Temple and Schur bounds for Cu₄Ni as a strip of 3 edge-sharing triangles

Sites 1, 2, 4, 5 are Cu²⁺ (s = 1/2); site 3 is Ni²⁺ (s = 1). H = Σ J Sᵢ·Sⱼ over 7 bonds (model values, cm⁻¹):
J = 24 on 3–4
J = 20 on 1–3, 2–3, 3–5
J = 12 on 2–4
J = 10 on 1–2, 4–5
Bound E(S), the lowest energy of total spin S, and find the ground state's spin.

Bounds are rounded outwards (lower ones down, upper ones up), and the squared elements w and the terms of Schur's sum are rounded up. Errors and differences come from the printed numbers.

With S(…) summing spins, H is H₀ = 10 S₄·S₅ + 10 S(1,4,5)·S₂ + 20 S(1,2,4,5)·S₃ plus V = 2 S₂·S₄ − 10 S₂·S₅ + 4 S₃·S₄. If S(4,5), S(1,4,5) and S(1,2,4,5) have spins a, b and c, H₀ has Kambe's levels ε = 5 a(a+1) − 5 b(b+1) − 5 c(c+1) + 10 S(S+1) − 31.25. Piece by piece,
  2 S₄·S(2,3) ≥ −2×(1/2)×(3/2 + 1) = −2.5
  −10 S₂·S₅ ≥ −10×(1/2)×(1/2) = −2.5
  2 S₃·S₄ ≥ −2×(1/2)×(1 + 1) = −2
Pairs in several pieces get their full J: 2×2 = 4 on 3–4. So V ≥ −2.5 − 2.5 − 2 = −7.

By Weyl, a sector's nth level is at least its nth ε − 7; ρ is this bound for n = 2. Its first Kambe state has ⟨H⟩ = η ≥ E, where each bond of V adds J × projection factors × the dot product of the groups it joins. V's squared elements w to other states follow from 6j symbols, and only nonzero ones are listed. Temple gives E ≥ η − Σw/(ρ − η) if η < ρ. The Schur complement gives E ≥ L if L < ρ and Σ w/(ε − 7 − L) ≤ η − L.

S = 1, 6 multiplets: (a, b, c) = (1, 3/2, 2) at ε = −50, (1, 3/2, 1) at −30, (0, 1/2, 1) at −25, (0, 1/2, 0) at −15, …
  η = −50 + 2×(1/3)×(3/4) − 10×(1/3)×(3/4) + 4×(1/4)×(−3) = −55, and ρ = −37.
  To (1, 3/2, 1) at −30: w = 4²×5/144 < 0.5556
  To (0, 1/2, 1) at −25: w = 4²×5/24 < 3.334
  To (1, 1/2, 1) at −15: w = 4²×5/72 < 1.112
  Temple: E ≥ −55 − 5.0016/18 ≥ −55.278.
  Schur: L = −55.208 works, as 0.5556/18.208 + 3.334/23.208 + 1.112/33.208 ≤ 0.0306 + 0.1437 + 0.0335 = 0.2078 ≤ 0.208.

S = 0, 3 multiplets: (a, b, c) = (1, 3/2, 1) at ε = −50, (0, 1/2, 1) at −45, (1, 1/2, 1) at −35.
  η = −50 + 2×(1/3)×(−5/4) − 10×(1/3)×(−5/4) + 4×(5/12)×(−2) = −50, and ρ = −52.
  To (0, 1/2, 1) at −45: w = (2 + 10 − 4)²×1/6 < 10.6667
  To (1, 1/2, 1) at −35: w = (2 − 10 − 4)²×1/18 = 8
  Temple fails, as η ≥ ρ.
  Schur: L = −54.653 works, as 10.6667/2.653 + 8/12.653 ≤ 4.020619 + 0.632262 = 4.652881 ≤ 4.653.

Diagonalization certifies −55.174938 ≤ E(1) ≤ −55.174937. Errors from that upper end, relative to η − E ≈ −55 + 55.174937 = 0.174937, with Schur and Ritz keeping the lowest Kambe states exactly:
  Weyl: ≥ −57 (1043%)
  Temple: ≥ −55.278 (59%)
  1 state: ≥ −55.208 (19%), ≤ −55 (100%)
  2 states: ≥ −55.216 (23%), ≤ −55.020 (89%)
  3 states: ≥ −55.1788 (2.2%), ≤ −55.148 (15%)
  5 states: ≥ −55.174939 (<0.01%), ≤ −55.174933 (<0.01%)
Schur's bound holds at every size, but need not rise with it.
Second-order perturbation theory, −55 − 0.5556/20 − 3.334/25 − 1.112/35 ≈ −55.193, is too low by 10% of η − E.

For other spins Weyl gives E(2) ≥ −17 from (1, 3/2, 2), E(3) ≥ 43 from (1, 3/2, 2). So S = 1 is lowest, by between −54.653 + 55.174937 = 0.521937 and −50 + 55.174938 = 5.174938 cm⁻¹.